Tc⁷⁺ with a weaker or stronger exclusion principle

Tc⁷⁺ (krypton-like technetium) has 36 electrons and a fixed nucleus, with H = Σᵢ(−½∇ᵢ² − 43/rᵢ) + W (continuum, nonrelativistic, atomic units), where W sums 1/rᵢⱼ over 630 pairs. Suppose that the electrons were fermions with g spin states: g = 2 is the real case, and g = 36 has the same lowest energy as bosons. Bound the lowest energy E(g) for g = 1, 2, 3, 5, 6 and 36.

Bounds on energies and on their ratios are rounded outwards (lower ones down, upper ones up). Gaps and percentages come from the printed numbers.

Without W, shell n holds gn² particles at −924.5/n²:

g | shell populations | Σ 1/(2n²) | E(g) ≥
1 | 1, 4, 9, 16, 6 | 53/25 | −3920
2 | 2, 8, 18, 8 | 13/4 | −6010
3 | 3, 12, 21 | 25/6 | −7705
5 | 5, 20, 11 | 101/18 | −10375
6 | 6, 24, 6 | 19/3 | −11711
36 | 36 | 18 | −33282

Smearing the 36 electrons to Gaussians of width s lowers their repulsion, and their difference from a screening charge (charges q shaped like exp(−r²/a²)) has a positive Coulomb energy. Dropping that square gives Onsager's inequality W ≥ Σᵢu(rᵢ) − D, with u(r) = maxₛ[Σq erf(r/√(a² + s²))/r − 1/(√(2π)s)] and D = ΣΣqq′/√(π(a² + a′²)). That leaves independent electrons, whose lowest levels we add up. This holds for every g, with g(2l + 1) places in each level of −½∇² − 43/r + u.

For g = 1, (q, a) = (2.2, 0.062), (7.1, 0.19), (16.4, 0.54), (10.2, 1.3) gives D ≤ 975.97 and, per electron, the lower bounds 1s −819.87, 2s −145.14, 2p³ −141.22, 3s −38.56, 3p³ −36.44, 3d⁵ −32.24, 4s −11.69, 4p³ −10.68, 4d⁵ −8.74, 4f⁷ −6.02, 5s −4.44, 5p³ −4.03, 5d² −3.28, so E(1) ≥ −1850.41 − 975.97 ≥ −2827. Hartree–Fock for 1s 2s 2p³ 3s 3p³ 3d⁵ 4s 4p³ 4d⁵ 4f⁷ 5s 5p³ 5d² gives E(1) ≤ −2773.

For g = 2, (q, a) = (1.9, 0.035), (6.4, 0.11), (16.5, 0.31), (11.1, 0.85) gives D ≤ 1542.31 (the unrounded sum of self-energies near 41.1, 149, 350, 57.8 and cross terms near 119, 113, 28.0, 362, 93.5, 228) and, per electron, the lower bounds 1s² −763.62, 2s² −113.01, 2p⁶ −105.61, 3s² −24.08, 3p⁶ −21.04, 3d¹⁰ −15.27, 4s² −7.00, 4p⁶ −6.00, so E(2) ≥ −2764.02 − 1542.31 ≥ −4307. Hartree–Fock for [Ar] 3d¹⁰ 4s² 4p⁶ gives E(2) ≤ −4193.

For g = 3, (q, a) = (2.2, 0.03), (6.9, 0.092), (7, 0.19), (19.6, 0.45) gives D ≤ 1996.86 and, per electron, the lower bounds 1s³ −722.84, 2s³ −94.09, 2p⁹ −84.08, 3s³ −17.12, 3p⁹ −13.88, 3d⁹ −8.24, so E(3) ≥ −3457.95 − 1996.86 ≥ −5455. Hartree–Fock for 1s³ 2s³ 2p⁹ 3s³ 3p⁹ 3d⁹ gives E(3) ≤ −5290.

For g = 5, (q, a) = (2.9, 0.025), (4.5, 0.066), (16.1, 0.15), (12.2, 0.5) gives D ≤ 2745.87 and, per electron, the lower bounds 1s⁵ −657.47, 2s⁵ −69.75, 2p¹⁵ −56.24, 3s⁵ −13.16, 3p⁶ −10.03, so E(5) ≥ −4605.68 − 2745.87 ≥ −7352. Hartree–Fock for 1s⁵ 2s⁵ 2p¹⁵ 3s⁵ 3p⁶ gives E(5) ≤ −7095.

For g = 6, (q, a) = (3.1, 0.023), (4.3, 0.058), (19.9, 0.15), (8.6, 0.48) gives D ≤ 3241.64 and, per electron, the lower bounds 1s⁶ −625.79, 2s⁶ −56.84, 2p¹⁸ −42.30, 3s⁶ −10.60, so E(6) ≥ −4920.78 − 3241.64 ≥ −8163. Hartree–Fock for 1s⁶ 2s⁶ 2p¹⁸ 3s⁶ gives E(6) ≤ −7857.

For g = 36, (q, a) = (4.8, 0.016), (19, 0.035), (12.1, 0.073) gives D ≤ 12244.78 (the unrounded sum of self-energies near 574, 4115, 800 and cross terms near 2674, 877, 3204) and, per electron, the lower bounds 1s³⁶ −217.95, so E(36) ≥ −7846.20 − 12244.78 ≥ −20091. Hartree–Fock for 1s³⁶ gives E(36) ≤ −18828. By hand, 36 copies of exp(−ζr) with ζ = 43 − 5 × 35/16 = 32.0625 give −36ζ²/2 ≤ −18504.

Each gap, split by evaluating the steps in the determinant, against its exchange and self-interaction energy X (uncertified):

g | gap | gap/upper bound's size | smearing loss | dropped square | the rest | X | gap/X
1 | 54 | 1.9% | 20 | 33 | 1 | 96.1 | 0.56
2 | 114 | 2.7% | 49 | 63 | 2 | 121 | 0.94
3 | 165 | 3.1% | 74 | 89 | 2 | 139 | 1.2
5 | 257 | 3.6% | 115 | 138 | 4 | 165 | 1.6
6 | 306 | 3.9% | 135 | 167 | 4 | 177 | 1.7
36 | 1263 | 6.7% | 500 | 748 | 15 | 341 | 3.7

Thomas–Fermi theory would make E proportional to g^(2/3), which ratios of the bounds can test.

g | (g/2)^(2/3) | E(g)/E(2), certified | that scaling is
1 | 0.630 | 0.643 to 0.675 | too small
3 | 1.310 | 1.228 to 1.301 | too large
5 | 1.842 | 1.647 to 1.754 | too large
6 | 2.080 | 1.824 to 1.947 | too large
36 | 6.868 | 4.371 to 4.792 | too large

So the exclusion principle costs Tc⁷⁺ between 14521 and 15898 hartree.